Two qubits with YY coupling, and two modes with transverse coupling

With Pauli matrices X, Y, Z and untruncated oscillators a and b, in units of a's quantum,
H = 0.25Z₁ + 0.5Z₂ + Y₁Y₂ + a†a + 0.5b†b + 0.4(X₁ + X₂)(a + a†) + 0.4X₁(b + b†).
Bound the ground energy E from below, by sums of squares and by constraints on the ground state's moments.

Bounds are rounded outwards (lower ones down, upper ones up). Gaps and percentages come from the printed numbers, unless stated otherwise.

H is real and commutes with Z₁Z₂(−1)^(a†a + b†b). A Ritz state with up to 12 quanta gives E ≤ −1.59077525, which is S ≈ 0.341 below the uncoupled level at −1.250. Dropping the squares A†A with A = 0.4(X₁ + X₂) + a and 0.5A†A with A = 0.8X₁ + b leaves −0.64 + 0.25Z₁ + 0.5Z₂ − 0.32X₁X₂ + Y₁Y₂, so E ≥ −2.1582, a gap of 1.7 S.

Any other squares A†A may be dropped too, if what remains acts on the qubits alone. Letting A combine a, a†, b, b† and qubit operators of the same symmetry gives −1.6608, closing 88% of that gap. Further terms in A, the best pair first, with the runners-up in brackets:
Z₁Z₂a and Z₁Z₂a†: −1.6191, 95% closed (in their place, the pair with Y₁Y₂a would reach about −1.6292 and that with Z₁Z₂b −1.6293).
Z₁b and Z₁b†: −1.6085, 97% closed (in their place, the pair with Z₁Z₂b would reach about −1.6090 and that with Y₁Y₂b −1.6108).
Y₁Y₂b and Y₁Y₂b†: −1.6060, 97% closed (in their place, the pair with iY₁X₂b would reach about −1.6062 and that with Z₁Z₂b −1.6065).

Pruned and rounded, such a certificate is H = R + Σ Qᵢⱼvᵢ†vⱼ, with Q positive semidefinite and given by its lower triangle:
v = (X₁, iY₁, iY₁Z₂, Z₁X₂, iZ₁Y₂, a, b, b†, Z₁Z₂a, Z₁Z₂a†),
Q = [0.518; −0.066, 0.059; 0.104, 0.01, 0.171; −0.121, −0.037, −0.046, 0.133; 0.415, −0.025, 0.122, −0.181, 0.417; 0, 0, 0, 0, 0, 0.001; 0.295, −0.032, −0.004, 0.034, 0.103, 0, 0.452; 0.105, −0.032, −0.004, −0.034, 0.103, 0, 0, 0.048; 0.169, 0.021, 0.389, −0.079, 0.224, 0, −0.06, −0.02, 0.908; 0.169, −0.021, 0.011, −0.079, 0.176, 0, 0.02, 0.06, 0, 0.091].
Expanding reproduces H's terms with oscillators, for example:
X₁a: 0.389 + 0.011 = 0.4
X₂a: 0.224 + 0.176 = 0.4
X₁b: 0.295 + 0.105 = 0.4
a†a: 0.001 + 0.908 + 0.091 = 1
b†b: 0.452 + 0.048 = 0.5
iY₂a: 0.079 − 0.079 = 0
iY₁b: 0.032 − 0.032 = 0
X₁Z₂a: 0.021 − 0.021 = 0
iY₁Z₂a: −0.169 + 0.169 = 0
iY₁Z₂b: 0.004 − 0.004 = 0
What remains is R = −1.437 + 0.118(Z₁ + Z₂) − 0.17(X₁X₂ − Y₁Y₂) + 0.208Z₁Z₂, whose lowest eigenvalue gives E ≥ −1.645. This short version closes 90% of the first gap.

Allowing every A that is linear in the oscillators is the same as minimizing ⟨H⟩ over moments of degree 2 with all ⟨A†A⟩ ≥ 0, and gives −1.6043. An eigenstate also has ⟨[H, O]⟩ = 0, which that optimum violates. Of the most violated cases, these four gain most, with shares from unrounded bounds:
[H, X₁Z₂b] = −0.4Z₂ − 0.5X₁Z₂b + 0.5iY₁Z₂b − 0.8i(X₁Y₂ab + X₁Y₂a†b) has the mean −0.043. Imposed alone, it closes 15% of what is left.
[H, X₁b] = −0.4 − 0.5X₁b + 0.5iY₁b − 2iZ₁Y₂b has the mean 0.048. Imposed alone, it closes 11% of what is left.
[H, X₁X₂b²] = −0.8X₂b − X₁X₂b² + iX₁Y₂b² + 0.5iY₁X₂b² has the mean 0.061. Imposed alone, it closes 7.0% of what is left.
[H, X₁a] = −0.4 − 0.4X₁X₂ − X₁a + 0.5iY₁a − 2iZ₁Y₂a has the mean 0.041. Imposed alone, it closes 6.4% of what is left.
A ground state has ⟨O†[H, O]⟩ ≥ 0 as well, since O cannot lower its energy. The cases that limit the fourth moments are
O = a²: ⟨0.8(X₁a†²a + X₂a†²a) + 2a†²a²⟩ ≤ 0.
O = ab: ⟨0.4(X₁a†b†a + X₁a†b†b + X₂a†b†b) + 1.5a†b†ab⟩ ≤ 0.
O = b²: ⟨0.8X₁b†²b + b†²b²⟩ ≤ 0.

In the table O runs over the products whose commutator fits the degree, and ⟨Oᵢ†[H, Oⱼ]⟩ is a positive matrix.
constraints | moments | lower bound | gap/S | time
degree 2: squares | 65 | −1.6043 | 0.040 | 20 ms
and [H, O] | 65 | −1.59156 | 0.0023 | 30 ms
and O†[H, O] | 65 | −1.59148 | 0.0021 | 70 ms
degree 4: squares alone | 291 | −1.6043 | 0.040 | 0.3 s
and O†[H, O] for O = a², ab, b² | 291 | −1.59125 | 0.0014 | 0.2 s
and [H, O] | 291 | −1.590797 | 6.4e-5 | 0.3 s
and O†[H, O] | 291 | −1.59077526* | 2.9e-8 | 1 s
*Proved, but the solver was too inaccurate to tell whether these constraints give more.
Squares of degree 4 alone gain nothing, as their quartic terms cannot cancel. The solver's residuals are bounded with the ground state's ‖aᵏψ‖ ≤ 0.8ᵏ and ‖bᵏψ‖ ≤ 0.8ᵏ, which follow from taking those powers for O. Maximizing ⟨H⟩ under the last row's constraints gives E ≤ −1.5907752 with no trial state.

With ⟨H⟩ held below the Ritz bound, the sixth row encloses these moments of the equal mixture of ground states:
moment | first row's optimum (uncertified) | proved
⟨Z₁⟩ | −0.360 | [−0.3792, −0.3788]
⟨Z₂⟩ | −0.579 | [−0.5872, −0.5870]
⟨Y₁Y₂⟩ | −0.591 | [−0.6044, −0.6041]
⟨X₁a⟩ | −0.433 | [−0.3931, −0.3929]
⟨X₂a⟩ | −0.368 | [−0.3411, −0.3409]
⟨X₁b⟩ | −0.438 | [−0.3849, −0.3844]
⟨a²⟩ | 0.320 | [0.2935, 0.2937]
⟨a†a⟩ | 0.230 | [0.1955, 0.1958]
⟨b†b⟩ | 0.253 | [0.2018, 0.2022]